Ising model on the simple cubic lattice, with J₁, J₂, J₃, J₆ and h

The infinite simple cubic lattice consists of the integer points (x, y, z), with metric R² = x² + y² + z². Each site has a spin σ = ±1, and H = Σ J σᵢσⱼ − Σ h σᵢ, counting each pair once, with couplings labelled by symmetry class.

class | R² | example | pairs per site
1 | 1 | (0,0,0) to (1,0,0) | 3
2 | 2 | (0,0,0) to (1,1,0) | 6
3 | 3 | (0,0,0) to (1,1,1) | 4
6 | 6 | (0,0,0) to (2,1,1) | 12

Bound the ground-state energy per site, E₀, for (J₁, J₂, J₃, J₆, h) = (4, 3, 1, 3, 55), (4, 1, 1, 1, 50), (8, 5, 4, 2, 180) and (−6, 1, −3, 3, 31).

With spatial averages M = ⟨σ⟩ and C = ⟨σᵢσⱼ⟩, the energy per site is E = 3J₁C₁ + 6J₂C₂ + 4J₃C₃ + 12J₆C₆ − hM. An inequality that holds in every state of a small cluster can be averaged over all the cluster's symmetry images. That makes it a linear constraint on these moments in any configuration, periodic or not. Below, a, b, c, … are the values on a cluster's sites, in order, and brackets give the classes of their pairs. Each step adds a constraint that the last optimum violates, and minimizes E again. The steps were picked from a wider search, with the final certificate known.

For (4, 3, 1, 3, 55), E = −55M + 12C₁ + 18C₂ + 4C₃ + 36C₆. Term by term, E ≥ −125 at the moments (M, C₁, C₂, C₃, C₆) = (1, −1, −1, −1, −1).
On the pair a (0,0,0), b (2,1,1) [in class 6], L₁ = ⟨(1−a)(1−b)⟩ = 1 − 2M + C₆ ≥ 0. It was −2 at the last optimum; now linear programming gives E ≥ −70 at (0, −1, −1, −1, −1).
On the right triangle a (0,0,0), b (1,0,0), c (0,1,0) [ab, ac in class 1; bc in 2], ⟨(a+b+c)²⟩ = 3 + 4C₁ + 2C₂ ≥ 1, as the sum is odd, so L₂ = 1 + 2C₁ + C₂ ≥ 0. It was −2; now E ≥ −58 at (0, 0, −1, −1, −1).
On (1,2,0), (0,0,1), (2,1,2) [all pairs in class 6], (a+b+c)² ≥ 1 gives L₃ = 1 + 3C₆ ≥ 0. It was −2; now E ≥ −157/3 at (1/3, 0, −1, −1, −1/3).
On (0,0,0), (1,1,0) [in class 2], L₄ = ⟨(1−a)(1−b)⟩ = 1 − 2M + C₂ ≥ 0. It was −2/3; now E ≥ −133/3 at (1/3, −1/3, −1/3, −1, −1/3).
On (0,0,0), (1,1,1) [in class 3], L₅ = ⟨(1−a)(1−b)⟩ = 1 − 2M + C₃ ≥ 0. It was −2/3; now E ≥ −125/3 at (1/3, −1/3, −1/3, −1/3, −1/3).
On the tetrahedron a (−1,−1,−1), b (1,0,0), c (0,1,0), d (0,0,1) [bc, bd, cd in 2; ab, ac, ad in 6], ⟨(a+b+c+d−1)²⟩ = 5 − 8M + 6C₂ + 6C₆ ≥ 1, so L₆ = 2 − 4M + 3C₂ + 3C₆ ≥ 0. It was −4/3; now E ≥ −109/3 at (1/3, −5/9, 1/9, −1/3, −1/3).
On (0,0,0), (1,0,0) [in class 1], L₇ = ⟨(1−a)(1−b)⟩ = 1 − 2M + C₁ ≥ 0. It was −2/9; now E ≥ −135/4 at (1/4, −1/2, 0, −1/2, −1/3).
On a (−1,−1,−1), b (0,0,0), c (1,0,0), d (0,1,0), e (0,0,1) [bc, bd, be in 1; cd, ce, de in 2; ab in 3; ac, ad, ae in 6], ⟨(a+b+c+d+e−2)²⟩ = 9 − 20M + 6C₁ + 6C₂ + 2C₃ + 6C₆ ≥ 1, so L₈ = 4 − 10M + 3C₁ + 3C₂ + C₃ + 3C₆ ≥ 0. It was −3/2; now E ≥ −85/3 at (1/3, −1/3, 1/9, 1, −1/3).
The certificate is E + 85/3 = (7/2)L₁ + (29/6)L₃ + 2L₆ + 4L₈, in which no term is negative. From above, a search of periodic cells suggests σ = −1 only where 3x + 3y + z ≡ 0, 1 mod 6 (6-site cell). Per cell 10 of 18, 16 of 36, 8 of 24 and 48 of 72 pairs are antiparallel, and the moments are (1/3, −1/9, 1/9, 1/3, −1/3), so E₀ = −85/3.
Relative to the ordering energy (a uniformly random configuration’s energy minus this one’s), 85/3, the gap went 341%, 147%, 105%, 85%, 56%, 47%, 28%, 19%, 0, and dropping one constraint reopens it to 16% (L₁), 34% (L₃), 9.4% (L₆) or 19% (L₈). The simpler choice of σ = −1 only at (0,0,0), with periods (1,1,1), (1,−1,1), (−1,1,1) (4-site cell) has moments (1/2, 0, 0, 1, 0), so the certificate's nonzero term is L₃ = 1, and it lies (29/6)·1 = 29/6 above the lower bound.

For (4, 1, 1, 1, 50), E = −50M + 12C₁ + 6C₂ + 4C₃ + 12C₆. With L₁ to L₈, E ≥ −116/5 at (3/5, 1/5, 1/5, 1/5, 1/5).
On the octahedron a (0,0,−1), b (0,0,0), c (1,0,0), d (0,1,0), e (1,1,0), f (1,1,1) [ab, bc, bd, ce, de, ef in 1; ac, ad, be, cd, cf, df in 2; ae, bf in 3; af in 6], ⟨(a+b+c+d+e+f−3)²⟩ = 15 − 36M + 12C₁ + 12C₂ + 4C₃ + 2C₆ ≥ 1, so L₉ = 7 − 18M + 6C₁ + 6C₂ + 2C₃ + C₆ ≥ 0. It was −4/5; now E ≥ −23 at (1/2, 0, 1/3, 0, 0).
The certificate is E + 23 = (29/4)L₁ + 2L₅ + 6L₇ + (3/2)L₈ + (1/4)L₉. Take σ = −1 only where 2x + 2y + z ≡ 0 mod 4 (4-site cell). Per cell 6 of 12, 8 of 24, 8 of 16 and 24 of 48 pairs are antiparallel, which matches the optimum, so E₀ = −23.
Relative to the ordering energy, 23, the gap went 0.87%, 0, and dropping one constraint reopens it to 39% (L₁), 8.7% (L₅), 17% (L₇), 4.3% (L₈) or 0.87% (L₉). For general couplings the multipliers are (5h − 30J₁ − 8J₂ − 40J₃ − 24J₆)/8 on L₁, 4J₃ − 2J₂ on L₅, 3J₁ − 6J₂ on L₇, (6J₁ + 8J₃ + 24J₆ − h)/4 on L₈ and (8J₂ + h − 6J₁ − 8J₃ − 24J₆)/8 on L₉. Varying h alone, the proof holds for 48 ≤ h ≤ 56.

For (8, 5, 4, 2, 180), E = −180M + 24C₁ + 30C₂ + 16C₃ + 24C₆. With L₁ to L₉, E ≥ −266/3 at (2/3, 1/3, 1/3, 1/3, 1/3).
On the cube a (0,0,0), b (1,0,0), c (0,1,0), d (1,1,0), e (0,0,1), f (1,0,1), g (0,1,1), k (1,1,1) [ab, ac, ae, bd, bf, cd, cg, dk, ef, eg, fk, gk in 1; ad, af, ag, bc, be, bk, ce, ck, df, dg, ek, fg in 2; ak, bg, cf, de in 3], ⟨(a+b+c+d+e+f+g+k−5)²⟩ = 33 − 80M + 24C₁ + 24C₂ + 8C₃ ≥ 1, so L₁₀ = 4 − 10M + 3C₁ + 3C₂ + C₃ ≥ 0. It was −1/3; now E ≥ −88 at (3/4, 1/2, 1/2, 1/2, 1/2).
The certificate is E + 88 = 24L₁ + 24L₄ + 14L₅ + 18L₇ + 2L₁₀. Take σ = −1 only at (0,0,0), with periods (2,0,0), (0,2,0), (0,0,2) (8-site cell). Per cell 6 of 24, 12 of 48, 8 of 32 and 24 of 96 pairs are antiparallel, which matches the optimum, so E₀ = −88.
Relative to the ordering energy, 88, the gap went 0.76%, 0, and dropping one constraint reopens it to 34% (L₁), 9.1% (L₄), 19% (L₅), 6.8% (L₇) or 0.76% (L₁₀). As M = 3/4 − (3/4)L₄ − (1/4)L₅ − (3/4)L₇ + (1/4)L₁₀, any configuration within ε of E₀ has 3/4 − (1/24)ε ≤ M ≤ 3/4 + (1/8)ε.

For (−6, 1, −3, 3, 31), E = −31M − 18C₁ + 6C₂ − 12C₃ + 36C₆. With L₁ to L₁₀, E ≥ −155/3 at (1/3, 1, 1/9, 1, −1/3).
On the tetrahedron a (0,0,0), b (1,0,0), c (0,1,0), d (−1,−1,1) [ab, ac in 1; bc in 2; ad in 3; bd, cd in 6], ⟨(b+c+d−a−1)²⟩ = 5 − 4M − 4C₁ + 2C₂ − 2C₃ + 4C₆ ≥ 1, so L₁₁ = 2 − 2M − 2C₁ + C₂ − C₃ + 2C₆ ≥ 0. It was −20/9; now E ≥ −103/3 at (1/3, 1/3, 1, 1, −1/3).
On the centred triangle a (0,1,−1), b (−1,−1,0), c (0,0,0), d (1,0,1) [ac, bc, cd in 2; ab, ad, bd in 6], ⟨(a+b−c+d−1)²⟩ = 5 − 4M − 6C₂ + 6C₆ ≥ 1, so L₁₂ = 2 − 2M − 3C₂ + 3C₆ ≥ 0. It was −8/3; now E ≥ −95/3 at (1/3, −1/9, 1/9, 1, −1/3).
On the tetrahedron a (1,1,−1), b (0,−1,0), c (0,0,0), d (2,0,1) [bc in 1; ac in 3; cd in a further class 5, with R² = 5; ab, ad, bd in 6], ⟨(a+b−c+d−1)²⟩ = 5 − 4M − 2C₁ − 2C₃ + 6C₆ − 2C₅ ≥ 1, so 2 − 2M − C₁ − C₃ + 3C₆ − C₅ ≥ 0. On the tetrahedron a (0,0,0), b (1,2,0), c (2,0,1), d (0,1,2) [ab, ac, ad in 5; bc, bd, cd in 6], ⟨(a+b+c+d−1)²⟩ = 5 − 8M + 6C₆ + 6C₅ ≥ 1, so 2 − 4M + 3C₆ + 3C₅ ≥ 0. Adding these two with weights 3 and 1 cancels C₅ and leaves L₁₃ = 8 − 10M − 3C₁ − 3C₃ + 12C₆ ≥ 0. It was −2; now E ≥ −28 at (0, 1/3, 1/3, 1, −1/3).
On a cluster of 12 sites, optimized weights (not listed), checked on all 2¹² states, give L₁₄ = 9 − 4M − 12C₁ + 7C₂ − 6C₃ + 10C₆ ≥ 0. It was −2; now E ≥ −305/11 at (3/11, 17/33, 5/33, −1/11, −1/3).
The certificate is E + 305/11 = (1/22)L₃ + (57/11)L₁₁ + (1/22)L₁₂ + 2L₁₃ + (3/22)L₁₄. Take σ = −1 only where z ≡ 0 mod 3 (3-site cell). Per cell 2 of 9, 8 of 18, 8 of 12 and 24 of 36 pairs are antiparallel, and the moments are (1/3, 5/9, 1/9, −1/3, −1/3), so −305/11 ≤ E₀ ≤ −83/3. The gap, (3/22)·(4/9) = 2/33, comes from L₁₄ = 4/9. The search did not close it.
Relative to the ordering energy, 83/3, the gap went 87%, 24%, 14%, 1.2%, 0.22%, and dropping one constraint widens it to 0.25% (L₃), 5.9% (L₁₁), 0.48% (L₁₂), 14% (L₁₃) or 1.2% (L₁₄). The simpler choice of σ = −1 only where y + z ≡ 0 mod 2 (2-site cell) has moments (0, −1/3, −1/3, 1, −1/3), so the certificate's nonzero terms are L₁₁ = 2/3, L₁₂ = 2, L₁₃ = 2 and L₁₄ = 4/3, and it lies (57/11)·(2/3) + (1/22)·2 + 2·2 + (3/22)·(4/3) = 85/11 above the lower bound.

The searches whose results were kept took 2 s.